Bounds on the spread of a 5σ hole in BeS

BeS has a bond of 1.75 Å, with z pointing from Be to S. Ĥ is the Coulomb Hamiltonian of 8 electrons (12 more are frozen) in 8 orbitals: 5σ² 6σ² 2π⁴ of Hartree–Fock (RHF) in cc-pVTZ, and the 4 virtual combinations closest to the ANO-RCC-MB space. Its rounded integrals define a finite-basis problem, not the continuum one. Energies are in eV, with totals counted from E(RHF) = −412.142 Eh. The Fock levels are 5σ −23.32 (76% on S), 6σ −11.28 (83% on S), 2π −9.11 (79% on S), 7σ −1.03 (94% on Be), 3π 3.65 (79% on Be) and 8σ 12.22 (64% on Be). Percentages are uncertified weights of orbitals on atoms and, below, of vectors in excitations i → a of the RHF determinant (only the largest are listed).

ψ is the lowest of 492 ¹A₁ states (in C₂v). An electron is suddenly removed from 5σ. Bound the probability F(t) that the ion is left less than t above ψ, from k Lanczos steps on the normalized hole state. Their diagonal and off-diagonal elements a_k and b_k are fixed by its first 2k energy moments (ψ comes from an untimed, verified diagonalization). Bounds are rounded outwards. Widths are taken from the printed bounds; other table entries, intermediate steps and diagnostics use unrounded values.

The 5σ spin orbital has occupation 0.9966, and its hole spreads over 616 ²A₁ states with mean a₁ = 24.256, against Koopmans' 23.32. The variance, b₁² = 4.752², is 36% 5σ 2π → 3π, 19% 5σ 6σ → 7σ and 17% 5σ² → 8σ. By Cantelli, F(16) ≤ 4.752²/(4.752² + 8.256²) ≈ 0.249 and F(40) ≥ 15.744²/(4.752² + 15.744²) ≈ 0.916.

With a₂ = 36.729 and b₂ = 11.644, the orthonormal polynomials at t = 28 are p₁ = 3.744/4.752 = 0.7879 and p₂ = (−8.729×0.7879 − 4.752)/11.644 = −0.9988. So a line at 28 can hold at most 1/(1 + 0.7879² + 0.9988²) ≈ 0.382. It does so when the Lanczos matrix is extended to 3×3 with the diagonal element 28 − 11.644×0.7879/(−0.9988) ≈ 37.2, which gives the rounded weights 0.5998 at 21.1, 0.3819 at 28 and 0.0184 at 49.1. By the Chebyshev–Markov–Stieltjes inequalities, its weight below t, without and with that line, encloses the true one: F(28) is in [0.599, 0.982]. No gap is needed.

The chain goes on with (a, b) = (43.1, 16.7), (45.5, 21.2), …, and 32 steps take 9 ms. The table bounds F(t), and its last row the most that any cell of a fine partition of the energy axis can hold:
t | k = 1 | k = 2 | k = 4 | k = 8 | k = 16 | k = 32
16 | [0, 0.249] | [0, 0.090] | [0, 0.039] | [0, 0.035] | [0, 0.009] | [0, 0.002]
20 | [0, 0.555] | [0, 0.389] | [0, 0.343] | [0.006, 0.231] | [0.044, 0.113] | [0.054, 0.095]
22 | [0, 0.817] | [0, 0.793] | [0.004, 0.755] | [0.019, 0.675] | [0.054, 0.428] | [0.076, 0.245]
24 | [0, 0.998] | [0.068, 0.958] | [0.174, 0.918] | [0.269, 0.892] | [0.469, 0.867] | [0.678, 0.840]
26 | [0.118, 1] | [0.381, 0.973] | [0.448, 0.958] | [0.606, 0.920] | [0.763, 0.881] | [0.811, 0.859]
28 | [0.382, 1] | [0.599, 0.982] | [0.637, 0.973] | [0.741, 0.941] | [0.826, 0.894] | [0.838, 0.886]
32 | [0.726, 1] | [0.786, 0.995] | [0.825, 0.987] | [0.848, 0.978] | [0.862, 0.964] | [0.881, 0.922]
40 | [0.916, 1] | [0.918, 1] | [0.943, 0.999] | [0.961, 0.996] | [0.974, 0.992] | [0.979, 0.987]
any one line | ≤ 1 | ≤ 0.94 | ≤ 0.82 | ≤ 0.79 | ≤ 0.74 | ≤ 0.69

Diagonalization (uncertified) finds the main lines 0.36 at 22.56 (37% 5σ hole), 0.069 at 23.16 (51% 2π³ → 7σ 3π), 0.30 at 23.42 (35% 2π² → 8σ) and 0.069 at 33.61 (48% 5σ 2π → 3π). The widest interval left, at t = 22, is 0.56 eV from the line at 22.56. No line has half the weight, but 32 steps do not prove it.

For each hole, the same bounds on F at a window's two ends bound the weight in it:
hole | occupation | a₁ | b₁ | k | heaviest Ritz line | window | weight in it
5σ | 0.997 | 24.26 | 4.75 | 32 | 0.681 at 23.04 | 21 to 25 | [0.657, 0.782]
6σ | 0.971 | 12.24 | 4.01 | 32 | 0.902 at 11.16 | 9 to 13 | [0.901, 0.902]
2π | 0.975 | 10.13 | 3.54 | 32 | 0.904 at 9.19 | 7 to 11 | [0.904, 0.905]